An electron around a charged core in a ring with a magnetic field: local-energy bounds

In effective atomic units, H = ½(−i∇ + A)² − 1/r acts in the 2D continuum region 1 < r < 4, with ψ = 0 on both walls. The vector potential A_φ = 0.125r describes a uniform field B = 0.25. States go as e^(imφ). Bound E, the second level with m = 0, from both sides. Levels are counted within that sector.

Bounds, including intermediate ones, are rounded outwards (lower ones down, upper ones up). Gaps and shortfalls come from the printed numbers.

Here ½(m/r + A_φ)² = 0.0078125r². Since −1/r + 0.0078125r² ≥ −0.994, and the second level without it is at least 2.165, E ≥ 1.171. The term 0.0078125r² is at least 0.0078. Removing the walls at r = 1 and 4 lowers every level, to the Coulomb level n = 3/2, so E ≥ −1²/(2·1.5²) + 0.0078 ≥ −0.2145. A share 0.96 of the kinetic energy holds −1/r above its level n = 1/2, −2/0.96. The other 0.04 sees the empty cavity, whose second level exceeds 2.165, so E ≥ 0.04·2.165 − 2/0.96 + 0.0078 ≥ −1.989.

Put r = 1 + 3x and write the radial function as f(x). On 0 < x < 1,
  Hf = [−(64 + 192x)f″ − 192f′ − (1143 − 81x − 243x² − 243x³)f]/(1152 + 3456x).
The boundary conditions are f(0) = 0 and f(1) = 0. Any such f with one simple node and a bounded local energy e = Hf/f is the second eigenfunction of H − e, with eigenvalue 0, so E lies between the extremes of e. The node is put at x = 1/2. For e to stay finite, f needs f″(0) = −3f′(0), f″(1) = −(3/4)f′(1) and f″(1/2) = −(6/5)f′(1/2).

The simplest choice is f = 206x − 309x² − 1088x³ + 2499x⁴ − 1632x⁵ + 324x⁶ = x(1 − x)(1 − 2x)(206 + 309x − 573x² + 162x³). Then e = (139882 + 529881x − 129906x² − 35478x³ − 17010x⁴ − 33291x⁵ + 13122x⁶)/(79104 + 355968x + 135936x² − 597888x³ + 186624x⁴), which is least near x = 0.33 and greatest at x = 1, so 1.55 ≤ E ≤ 1825/624.

Degree 7 allows:
  f = x(1 − x)(1 − 2x)(16 + 24x − 39x² + x³ + 6x⁴) = 16x − 24x² − 79x³ + 166x⁴ − 75x⁵ − 16x⁶ + 12x⁷,
  f′ = 16 − 48x − 237x² + 664x³ − 375x⁴ − 96x⁵ + 84x⁶,
  f″ = −48 − 474x + 1992x² − 1500x³ − 480x⁴ + 504x⁵,
  (1152 + 3456x)·Hf = 30480x + 37752x² − 321711x³ + 192639x⁴ + 152478x⁵ − 79542x⁶ + 7101x⁷ − 21141x⁸ − 972x⁹ + 2916x¹⁰,
  e = (10160 + 43064x + 1635x² − 17010x³ − 3474x⁴ − 2916x⁵ + 567x⁶ + 486x⁷)/(6144 + 27648x + 12672x² − 44544x³ + 3456x⁴ + 6912x⁵).
Expand both polynomials in x^j(1 − x)^(7 − j):
j | numerator | denominator | ratio
0 | 10160 | 6144 | 1.65
1 | 114184 | 70656 | 1.62
2 | 473379 | 307584 | 1.54
3 | 992725 | 648576 | 1.53
4 | 1161716 | 720000 | 1.61
5 | 760272 | 420480 | 1.81
6 | 253952 | 118272 | 2.15
7 | 32512 | 12288 | 2.65
The denominators are positive, so f has no other zero and e is a weighted mean of the ratios. Rows 3 and 7 prove 1.53 ≤ E ≤ 2.65.

The next level in the sector is Δ ≈ 2.73 higher. Polynomials that share a numerical solution's node, near x = 0.4787, are fitted to flatten e about its energy. Checked exactly, they give:
degree | lower | upper | gap/Δ | seconds
8 | 1.754 | 1.786 | 0.012 | 0.01
10 | 1.7721 | 1.7741 | 7.3e-4 | 0.02
12 | 1.77296 | 1.77324 | 1.0e-4 | 0.03
14 | 1.773087 | 1.773122 | 1.3e-5 | 0.04
17 | 1.7731044 | 1.7731060 | 5.9e-7 | 0.05

At E ≈ 1.773 the eigenfunction's series begins x − 1.5x² − 5.30x³ + 10.3x⁴ − 4.18x⁵, and f/16 begins x − 1.5x² − 4.94x³ + 10.4x⁴ − 4.69x⁵. The printed f of degree 7 has ⟨r⟩ ≈ 2.500, against 2.523 for the eigenfunction (both uncertified). Its bounds are 0.41 Δ apart, while its mean energy is only 4.6e-4 Δ below E (from unrounded values). With the node held at 1/2, the fit of degree 17 gives only 1.50 ≤ E ≤ 2.03, a gap of 0.19 Δ. The comparison bounds fall short of the best upper bound by 0.22 Δ (potential's minimum), 0.73 Δ (free atom) and 1.4 Δ (shared kinetic energy).

Local-energy bounds on the same level with ∂ψ/∂r = −σψ at r = 4:
σ | lower | upper
0 | 0.7871 | 0.7872
0.2 | 0.8608 | 0.8609
2 | 1.2975 | 1.2976
∞ (ψ = 0) | 1.7731 | 1.7732